Exactly solvable pieces for the spin-1 Heisenberg model on the hyperhoneycomb lattice, J = (1/2, 1)

Spins 1 sit on the infinite hyperhoneycomb lattice (the three-coordinated net (10,3)-b). Its 3D cell has four sites (A1 to A4), and A2(0,1,0) is A2 shifted by (0,1,0) cells. Each cell's six bonds form two symmetry classes:
class 1, J₁ = 1/2: A1–A4, A2–A3 (making dimers)
class 2, J₂ = 1: A1–A2, A1–A2(0,1,0), A3–A4(0,0,−1), A3–A4(1,0,−1) (making chains)
H = Σ J Sᵢ·Sⱼ counts each bond once, with ħ = 1. Bound the ground-state energy per site, e.

Decimal bounds are rounded outwards (lower ones down, upper ones up). Gaps and percentages come from the printed numbers.

Let cₖ be the mean of ⟨S·S⟩ over class k. The classes have 1/2 and 1 bonds per site, so e = (1/4)c₁ + c₂. An operator inequality on a small piece, averaged over its symmetry copies, constrains c₁ and c₂ in any state. Minimizing e under such constraints gives a lower bound. A piece's sites are numbered as listed, and a sum of spins shares its letter with its quantum number.

Single bonds allow −2 ≤ c₁, c₂ ≤ 1, so e ≥ −5/2, with the optimum c = (−2, −2).

Stars.
(a) On the two-arm star {A1, A2, A2(0,1,0)}, K = S₂+S₃ and T = S₁+K give S₁·K = (1/2)T(T+1) − (1/2)K(K+1) − 1, with minimum −3 at (K, T) = (2, 1) (next −2 at (1, 0), then −1 at (1, 1) and (2, 2)). Its two bonds of class 2 give 2c₂ ≥ −3, which the last optimum's −4 violates.
(b) On the three-arm star {A1, A2, A4, A2(0,1,0)}, K = S₂+S₃+S₄ and T = S₁+K give S₁·K = (1/2)T(T+1) − (1/2)K(K+1) − 1, with minimum −4 at (K, T) = (3, 2) (next −3 at (2, 1), then −2 at (1, 0)). Its bonds 1–3 (class 1) and 1–2, 1–4 (class 2) give c₁ + 2c₂ ≥ −4, which the last optimum's −6 violates.
By (a) and (b), e = (1/4)(2c₂) + (1/4)(c₁ + 2c₂) ≥ −3/4 − 1 = −7/4, now at c = (−1, −3/2).

Trial states give upper bounds.
Put A2 and A4 down and A1 and A3 up in every cell. Then 2 of 2 and 4 of 4 bonds are antiparallel, so c = (−1, −1) and e ≤ −5/4 = −1.25.
On each antiparallel bond of class 2, with i up and j down, now apply exp(−2iθ SˣᵢSʸⱼ), and write s = sin θ, u = cos θ. These gates commute, and a partner of spin S shortens a site's mean spin by u^(2S). Summing 2S over a site's partners gives m = 4. With g = uᵐ⁻¹, a gated bond's ⟨S·S⟩ is multiplied by gᵢgⱼ + s(gᵢ + gⱼ), and any other's by u^(2S) for each partner that its ends don't share:
  c₁ = −u⁸
  c₂ = −u⁶ − 2su³
At s = 0.22, c ≈ (−0.82001, −1.27016) and e ≤ −1.4751.

Each row keeps the pieces above it, except in the last column. Gaps run from the exact fractions above to the −1.4751 of the gated state, relative to its magnitude.
pieces added | inequalities kept for these pieces (the strongest for each left side) | e ≥ | gap | e ≥ from these and single bonds
single bonds | 4 | −2.5000 | 69% | −2.5000
stars | 3 | −1.7500 | 19% | −1.7500
Of the inequalities kept in all rows together, one isn't printed above, as no bound in the table needs it.

So −1.7500 ≤ e ≤ −1.4751. The gated state leaves slack 0.4597 in (a) and 0.6397 in (b). Multiplied by 1/4 and 1/4, that is 42% and 58% of the gap of 0.2749. With e ≤ −1.4751, the inequalities above force c₁ ≤ 0.100; −1.500 ≤ c₂ ≤ −0.975.

Varying J₁ alone needs no new inequality. The bound is then a broken line:
J₁ | optimal c | e ≥
0 to 1 | (−1, −3/2) | −3/2 − (1/2)J₁
1 to 2 | (−2, −1) | −1 − J₁